Bounds on the spin states of two spin-1/2 ions bridged by a radical ligand

The cluster has three orbitals and three electrons, with model parameters in eV:
- ions A and B: orbital d₁ at ε = −4.5; U = 6
- ligand L: orbital π at ε = −0.5; U = 3
Each atom has Σ εᵢnᵢ + U Σ nᵢ↑nᵢ↓. The hopping −t Σσ (c†ᵢσ cⱼσ + h.c.) has t = 0.5 for A(d₁)–L(π) and B(d₁)–L(π); t = 0.1 for A(d₁)–B(d₁).

E(S) is this finite model's lowest energy with total spin S, measured from −9.5 eV, the rounded minimum without hopping. Which spin is lowest, and how much of the Hilbert space does a proof need?

Bounds are rounded outwards (lower ones down, upper ones up, after a tiny safety margin that can shift even round values). Differences and percentages come from the printed numbers.

Write n(s) for an atom with n electrons and spin s. The atomic multiplets used below are
- A and B: 0(0) at 0; 1(1/2) at −4.5; 2(0) at −3
- L: 0(0) at 0; 1(1/2) at −0.5; 2(0) at 2

Sort the states of spin S into classes by the multiplet on each atom, merging classes that differ by a symmetry of the bond pattern. If a state's parts have lengths xₖ, then ⟨H⟩ ≥ Σ fₖxₖ² − 2Σ τₖₗxₖxₗ, where fₖ is class k's atomic energy and τₖₗ, for l < k, is the norm of the hopping between two classes. So this comparison matrix's lowest eigenvalue bounds E(S) from below. The matrix has four classes for S = 1/2 and one class for S = 3/2. Hopping within a class lowers f by the amount shown.

class | A L B | f | τ to earlier rows, S = 1/2 | τ to earlier rows, S = 3/2 | x² at the bound, S = 1/2 | true weight
1 | 1(1/2) 1(1/2) 1(1/2) | 0 | – | – | 0.857 | 0.862
2 | 2(0) 0(0) 1(1/2) | 2 | 0.866 to 1, 0.100 within | no such state | 0.126 | 0.125
3 | 2(0) 1(1/2) 0(0) | 6 | 0.200 to 1, 0.500 to 2 | no such state | 0.004 | 0.001
4 | 1(1/2) 2(0) 0(0) | 7 | 0.866 to 1, 0.500 to 3, 0.100 within | no such state | 0.013 | 0.012

With their entries unrounded, the matrices' lowest eigenvalues are at least −0.4520 and −0.0001. Next, keep all states below a cut in f. Alone they give an upper bound. Keeping their coupling to the rest, whose own block is replaced by floors from its comparison matrix, gives a lower bound. For S = 1/2 the cuts keep 2 and 4 of 8 states. The last row is a verified diagonalization, and the others took 0.03 s in all.

method | E(1/2) | E(3/2)
classes by charge alone | ≥ −0.452 | ≥ −0.001
classes by multiplet | ≥ −0.452 | ≥ −0.001
cut at 1 eV | [−0.440, 0.001] | [−0.001, 0.001]
cut at 3 eV | [−0.435, −0.335] | [−0.001, 0.001]
all states | [−0.4308, −0.4307] | [−0.0001, 0.0001]

For S = 1/2 the multiplet bound misses the last row's upper end by 0.0213 eV, or 4.9% of |E(1/2)|, which measures the gain from hopping. Making the true state's couplings between classes all negative changes nothing, so the slack comes from its parts not attaining the norms and floors. The ground state is a doublet, and the quartet is 430.6 to 430.9 meV higher. Given its upper bound, the rows down to classes by charge alone already exclude the other spin shown.

With every hopping scaled, the bound by multiplet and a numerical eigenvector give these brackets.

factor | E(1/2) | E(3/2) | width/|E(1/2)|
0.25 | [−0.03082, −0.03007] | [−0.00001, 0.00001] | 2.5%
0.5 | [−0.1217, −0.1175] | [−0.00001, 0.00001] | 3.6%
1.5 | [−0.918, −0.866] | [−0.00001, 0.00001] | 6.0%
2 | [−1.467, −1.375] | [−0.00001, 0.00001] | 6.7%